A moment bootstrap for the attractive Hubbard model on the simple cubic lattice at n = 1

Spin-½ electrons move on an infinite three-dimensional lattice. The bond vectors, in the lattice basis, are (1,0,0), (0,1,0), (0,0,1). Each site has six bonds.

  H = −Σ_bonds t T_ij + Σ_sites (U/2) q_i²,

with T_ij = Σ_σ (c†_iσ c_jσ + h.c.) and q_i = n_i − 1. Here t = 1 and U = −6. There is n = 1 electron per site, and e is the ground-state energy per site. Which families of operators raise the lower bound on e most?

Bounds on e are rounded outwards (lower ones down, upper ones up), and a tiny safety margin can shift even round values. Gaps and percentages come from the rounded bounds.

For any operators O_a, the matrix ⟨O_a† O_b⟩ is positive semidefinite. The expectation values (moments) of a ground state averaged over the symmetries of H, particle–hole included, obey this. So the least energy of all symmetric moments that do, and that have the given density, is a lower bound, which a sum of squares certifies. Sites are named by position, so 100 is the site at (1,0,0). The equation of motion
  [c↑(111), H] = −[c↑(011) + c↑(101) + c↑(110) + c↑(112) + c↑(121) + c↑(211)] − 6(n↓(111) − ½) c↑(111)
suggests which O to try.

Positive density matrices on single bonds, kept throughout, give e ≥ −7.6847. At that optimum the amplitudes g = ⟨c†_i↑ c_j↑⟩ around a site have Σg² = 6 × 0.4851² ≈ 1.412, above Pauli's limit ⟨n↑⟩(1 − ⟨n↑⟩) = 0.500 × 0.500 ≈ 0.250. Operators are taken from windows: those of radius 0 to 2, counted in bonds, around the sites 000 001 hold 2, 12 and 38 sites. Taking as O every c_i and c†_i in the largest window gives −5.1303. That optimum has Σg² = 6 × 0.1866² ≈ 0.209. The site is empty, spin up, spin down or doubly occupied with probabilities 0.482, 0.018, 0.018 and 0.482, for which Cauchy–Schwarz allows 0.018(√0.482 + √0.482)² ≈ 0.035, so no state has these moments. Adding b_iσ = (2n_i,−σ − 1)c_iσ gives −4.2293. With windows of radius 0, 1 and 2 this bound is −7.6847, −4.3723 and −4.2293.

Upper bounds come from trial states. Uncorrelated sites, filled at random so as to minimize just the on-site terms, have energy −3. A BCS state (on-site pair amplitudes up to 0.38) gives e ≤ −3.8380. Separate rods holding 2/3 of the bonds, in matrix-product states of bond dimension 50, give e ≤ −3.6323. A gap is the distance from a lower bound to −3.8380, relative to the energy −3 + 3.8380 = 0.8380 gained over the uncorrelated sites.

Each round now tries every remaining family and keeps the best. One-site operators fill the window of radius 2, and the others that of radius 1, which has 15 bonds. Here a pair i, j is a bond; l is two bonds from i; S is the spin. Adjoints and all spin components are included. The 4-site ρ is the density matrix of the sites 000 001 010 011. A ground state also has ⟨[H, O]⟩ = 0, which is tried for number-conserving O of low degree whose equation needs no new moments. Trials above a size limit were skipped. Each entry is the rise of the rounded lower bound, in percent of the distance 0.3913 from −4.2293 to the upper bound, and 0 stands for anything under 0.05.
family | new moments at first | round 1 | round 2 | round 3 | round 4 | round 5 | round 6
{n_i, n_i², S_i, c†_i c_j} | 87 | 0 | 0 | 0 | 0 | 0.3 | 0
{c_i c_i, c_i c_j} | 32 | 0 | 0 | 0 | 0 | 0 | 0.2
q_i c_j | 39 | 7.1 | 2.4 | 1.2 | 1.1 | kept | kept
S_i c_j | 50 | 5.7 | 4.0 | kept | kept | kept | kept
c†_i c_j c_j | 39 | 2.2 | 0.8 | 0.7 | 0.7 | 5.7 | kept
S_i b_j | 50 | 7.5 | kept | kept | kept | kept | kept
q_i c_l | 116 | 0.3 | 0.5 | 0.6 | 0.6 | not tried | not tried
S_i c_l | 183 | 0.3 | 2.6 | 1.8 | kept | kept | kept
4-site ρ | 96 | 0 | 0.2 | 0 | 0 | 0.2 | 1.1
⟨[H, O]⟩ = 0 | 0 | no equations | no equations | no equations | no equations | no equations | 1.0
Once q_i c_j is in, the gain from c†_i c_j c_j grows from 0.7% to 5.7%. Once S_i b_j is in, the gain from S_i c_l grows from 0.3% to 2.6%.

In the ladder each row adds to those above it. The last columns are some uncertified means at one optimum. Sums and limits use their unrounded values.
added | moments | largest matrix | seconds for this solve alone | lower bound | gap | q_i² | T_ij | S_i·S_j | Σg² | its Cauchy–Schwarz limit
bonds only | 7 | 4 | <0.1 | −7.6847 | 459% | 0.621 | 1.940 | −0.284 | 1.412 | 0.235
c_i | 15 | 38 | <0.1 | −5.1303 | 154% | 0.964 | 0.746 | −0.027 | 0.209 | 0.035
b_i | 29 | 76 | <0.1 | −4.2293 | 47% | 0.792 | 0.618 | −0.065 | 0.143 | 0.165
S_i b_j | 79 | 106 | 0.1 | −4.2001 | 43% | 0.781 | 0.619 | −0.039 | 0.144 | 0.171
S_i c_j | 152 | 136 | 0.3 | −4.1844 | 41% | 0.774 | 0.620 | −0.023 | 0.144 | 0.175
S_i c_l | 401 | 196 | 2 | −4.1772 | 40% | 0.775 | 0.618 | −0.024 | 0.143 | 0.175
q_i c_j | 487 | 226 | 2 | −4.1728 | 40% | 0.773 | 0.618 | −0.024 | 0.143 | 0.175
c†_i c_j c_j | 586 | 256 | 4 | −4.1505 | 37% | 0.758 | 0.625 | −0.025 | 0.147 | 0.183
4-site ρ | 653 | 256 | 3 | −4.1463 | 37% | 0.756 | 0.626 | −0.025 | 0.147 | 0.185
all the others at once | 1024 | 316 | 7 | −4.1401 | 36% | 0.739 | 0.641 | −0.028 | 0.154 | 0.193
A spin with six neighbours has Σ_j S_i·S_j ≥ −2. In the row 'c_i', a site holds a spin with probability 0.036, which allows −0.072, yet the sum is −0.162. The later rows respect this to 0.01.

From the bound −4.1463 after round 6, leaving out c_i costs 0.2253; b_i costs 0.1684; c†_i c_j c_j costs 0.0259; q_i c_j costs 0.0251; S_i c_j costs 0.0073; S_i c_l costs 0.0059; 4-site ρ costs 0.0042; S_i b_j costs 0.0039.

The gap 0.3021 of the best bound splits among the terms of H by the difference of their uncertified means:
term | coefficient per site | mean in the bound | in the best trial state | part of the gap
q_i² | −3 | 0.73933 | 0.79376 | −0.163
T_ij | −3 | 0.64067 | 0.48558 | 0.465

Result: −4.1401 ≤ e ≤ −3.8380, a gap of 36%.